Order of two Bloch levels at k = (0, 1, 0) in a face-centred orthorhombic lattice with space group Fmmm

A particle in the infinite continuum has H = −∇² + V, with

V = 6 C₁ + 5 C₂
C₁ = cos x cos y cos z
C₂ = cos x cos 3y cos z

The coordinates are the phases bᵢ·r of the conventional cell's reciprocal basis, so ∇² = ∂x² + 0.75∂y² + 1.25∂z², with energies in units of ħ²b₁²/2m. Reciprocal vectors G = (h, j, l) have integer entries that are all even or all odd, and |G|² = h² + 0.75j² + 1.25l².

At Bloch vector k = (0, 1, 0), sector A is even under (x, y, z) → (−x, y, z), (−x, −y, z) and (−x, −y, −z). Sector B is even under (−x, y, z) and (x, y, −z), and odd under (x, −y, z). Bound their lowest levels, E_A and E_B, and Δ = E_B − E_A.

Bounds are rounded outwards (lower ones down, upper ones up). Percentages and bounds on Δ come from the printed numbers.

Term by term, V ≥ v = −(6×1 + 5×1) = −11.

Sector A has symmetrized waves of kinetic energy 0.75, 2.25, 4.75, …, of which eleven are needed.

function | kinetic energy t | mean square
f₁ = cos y | 0.75 | 1/2
f₂ = cos x cos z | 2.25 | 1/4
f₃ = cos 2x cos y | 4.75 | 1/4
f₄ = cos x cos 2y cos z | 5.25 | 1/8
f₅ = cos y cos 2z | 5.75 | 1/4
f₆ = cos 3y | 6.75 | 1/2
f₇ = cos 2x cos y cos 2z | 9.75 | 1/8
f₈ = cos 2x cos 3y | 10.75 | 1/4
f₉ = cos 3y cos 2z | 11.75 | 1/4
f₁₀ = cos x cos 4y cos z | 14.25 | 1/8
f₁₁ = cos 2x cos 3y cos 2z | 15.75 | 1/8

C₁f₁ = (1/2) f₂ + (1/2) f₄
C₂f₁ = (1/2) f₄ + (1/2) f₁₀
Vf₁ = 3 f₂ + 5.5 f₄ + 2.5 f₁₀
C₁f₂ = (1/4) f₁ + (1/4) f₃ + (1/4) f₅ + (1/4) f₇
C₂f₂ = (1/4) f₆ + (1/4) f₈ + (1/4) f₉ + (1/4) f₁₁
Vf₂ = 1.5 f₁ + 1.5 f₃ + 1.5 f₅ + 1.25 f₆ + 1.5 f₇ + 1.25 f₈ + 1.25 f₉ + 1.25 f₁₁

So f₁ has energy θ = 0.75, and squared couplings (after normalization) w₂ = 3²/2 = 4.5, w₄ = 5.5²/4 = 7.5625 and w₁₀ = 2.5²/4 = 1.5625. Orthogonal to f₁ and f₂, H ≥ t + v ≥ 4.75 − 11 = −6.25. So E = −6.99 is a lower bound if the Schur complement of H − E on f₁ and f₂ is nonnegative. Each other function lowers that by at most the product of its couplings over t + v − E, which leaves 1/2 × [[a, b], [b, c]], with
a = 7.74 − 7.5625/1.24 − 1.5625/10.24 ≥ 1.488
c = 4.62 − 1.125/0.74 − 1.125/1.74 − 1.5625/2.74 − 0.5625/5.74 − 0.78125/6.74 − 0.78125/7.74 − 0.390625/11.74 ≥ 1.534
b = 1.5
As a > 0 and ac ≥ b², E_A ≥ −6.99. From above, f₁ + u f₂ has energy (0.75 + 3 u + 1.125 u²)/(1 + 0.5 u²), and u = −1 gives E_A ≤ −0.75.

Sector B starts at t = 0.75, 4.75, 5.25, …, of which 18 are needed.

function | t | mean square
g₁ = sin y | 0.75 | 1/2
g₂ = cos 2x sin y | 4.75 | 1/4
g₃ = cos x sin 2y cos z | 5.25 | 1/8
g₄ = sin y cos 2z | 5.75 | 1/4
g₅ = sin 3y | 6.75 | 1/2
g₆ = cos 2x sin y cos 2z | 9.75 | 1/8
g₇ = cos 2x sin 3y | 10.75 | 1/4
g₈ = sin 3y cos 2z | 11.75 | 1/4
g₉ = cos x sin 4y cos z | 14.25 | 1/8
g₁₀ = cos 2x sin 3y cos 2z | 15.75 | 1/8
g₁₁ = sin 5y | 18.75 | 1/2
g₁₂ = cos 2x sin 5y | 22.75 | 1/4
g₁₃ = sin 5y cos 2z | 23.75 | 1/4
g₁₄ = cos 2x sin 5y cos 2z | 27.75 | 1/8
g₁₅ = sin 7y | 36.75 | 1/2
g₁₆ = cos 2x sin 7y | 40.75 | 1/4
g₁₇ = sin 7y cos 2z | 41.75 | 1/4
g₁₈ = cos 2x sin 7y cos 2z | 45.75 | 1/8

C₁g₁ = (1/2) g₃
C₂g₁ = −(1/2) g₃ + (1/2) g₉
Vg₁ = 0.5 g₃ + 2.5 g₉
C₁g₉ = (1/8) g₅ + (1/8) g₇ + (1/8) g₈ + (1/8) g₁₀ + (1/8) g₁₁ + (1/8) g₁₂ + (1/8) g₁₃ + (1/8) g₁₄
C₂g₉ = (1/8) g₁ + (1/8) g₂ + (1/8) g₄ + (1/8) g₆ + (1/8) g₁₅ + (1/8) g₁₆ + (1/8) g₁₇ + (1/8) g₁₈
Vg₉ = 0.625 g₁ + 0.625 g₂ + 0.625 g₄ + 0.75 g₅ + 0.625 g₆ + 0.75 g₇ + 0.75 g₈ + 0.75 g₁₀ + 0.75 g₁₁ + 0.75 g₁₂ + 0.75 g₁₃ + 0.75 g₁₄ + 0.625 g₁₅ + 0.625 g₁₆ + 0.625 g₁₇ + 0.625 g₁₈

Here θ = 0.75, and w₃ = 0.5²/4 = 0.0625 and w₉ = 2.5²/4 = 1.5625. Keeping g₁ and g₉, with E = −6.3 below 4.75 − 11:
a = 7.05 − 0.0625/0.55 ≥ 6.936
c = 5.1375 − 0.1953125/0.05 − 0.1953125/1.05 − 0.5625/2.05 − (25/256)/5.05 − 0.28125/6.05 − 0.28125/7.05 − 0.140625/11.05 − 0.5625/14.05 − 0.28125/18.05 − 0.28125/19.05 − 0.140625/23.05 − 0.390625/32.05 − 0.1953125/36.05 − 0.1953125/37.05 − (25/256)/41.05 ≥ 0.55
b = 0.625
As a > 0 and ac ≥ b², E_B ≥ −6.3. From above, g₁ + u g₉ has energy (0.75 + 1.25 u + 3.5625 u²)/(1 + 0.25 u²), and u = −0.18 gives E_B ≤ 0.64.

So far −5.55 ≤ Δ ≤ 7.63, which leaves the order open. Now let P project on a sector's n functions of least kinetic energy, listed above or not. Ritz's upper bound ignores the rest. Schur's lower bound keeps the couplings to them, but lowers V to −11 among them. Aronszajn's lowers W = V + 11 ≥ 0 to WP(PWP)⁻¹PW, and also bounds the second level, which Temple's inequality needs.

sector | n | Ritz (upper) | Schur | Aronszajn | Temple | (upper − best lower)/splitting | time
A | 1 | 0.75 | −9.33 | −8.82 | no bound | 267% | 5 ms
A | 3 | −0.89 | −7.25 | −6.27 | no bound | 150% | 8 ms
A | 7 | −2.44 | −3.76 | −3.46 | −6.78 | 28% | 5 ms
A | 16 | −2.91 | −3.05 | −3.03 | −3.28 | 3.3% | 6 ms
A | 36 | −2.9912 | −2.9958 | −2.9956 | −3.0201 | 0.12% | 8 ms
A | 80 | −2.994768 | −2.994835 | −2.994833 | −2.995501 | 0.0018% | 16 ms
B | 1 | 0.75 | −6.26 | −6.26 | no bound | 196% | 4 ms
B | 3 | 0.74 | −5.26 | −5.26 | no bound | 167% | 4 ms
B | 7 | 0.74 | 0.00 | 0.14 | no bound | 17% | 5 ms
B | 16 | 0.598 | 0.586 | 0.587 | 0.546 | 0.31% | 5 ms
B | 36 | 0.59157 | 0.59053 | 0.59057 | 0.58106 | 0.028% | 8 ms
B | 80 | 0.5907813 | 0.5907754 | 0.5907756 | 0.5906663 | 0.00016% | 16 ms

Hence 3.5855436 ≤ Δ ≤ 3.5856143, and A is lower. Among all the levels at this k (uncertified), E_A is band 1 and E_B is band 3.

First-order perturbation theory gives Δ = 0, missing the splitting. Second order gives 0.75 − 4.5/1.5 − 7.5625/4.5 − 1.5625/13.5 ≈ −4.0463 for A, which is provably too low, by about 29% of |Δ|. For B it gives 0.75 − 0.0625/4.5 − 1.5625/13.5 ≈ 0.6204, which is provably too high, by about 0.83% of |Δ|.

Against E_A ≈ −2.995, at n = 7 the Ritz value, −2.447, is 0.548 too high and the Schur bound, −3.755, is 0.760 too low. The omitted part of the state has mean kinetic energy 14 and mean potential −4 (uncertified), where the bound assumes −11. Giving every omitted function the least of their kinetic energies, 10.25, makes the Schur bound −4.519, which multiplies its error by 2.0.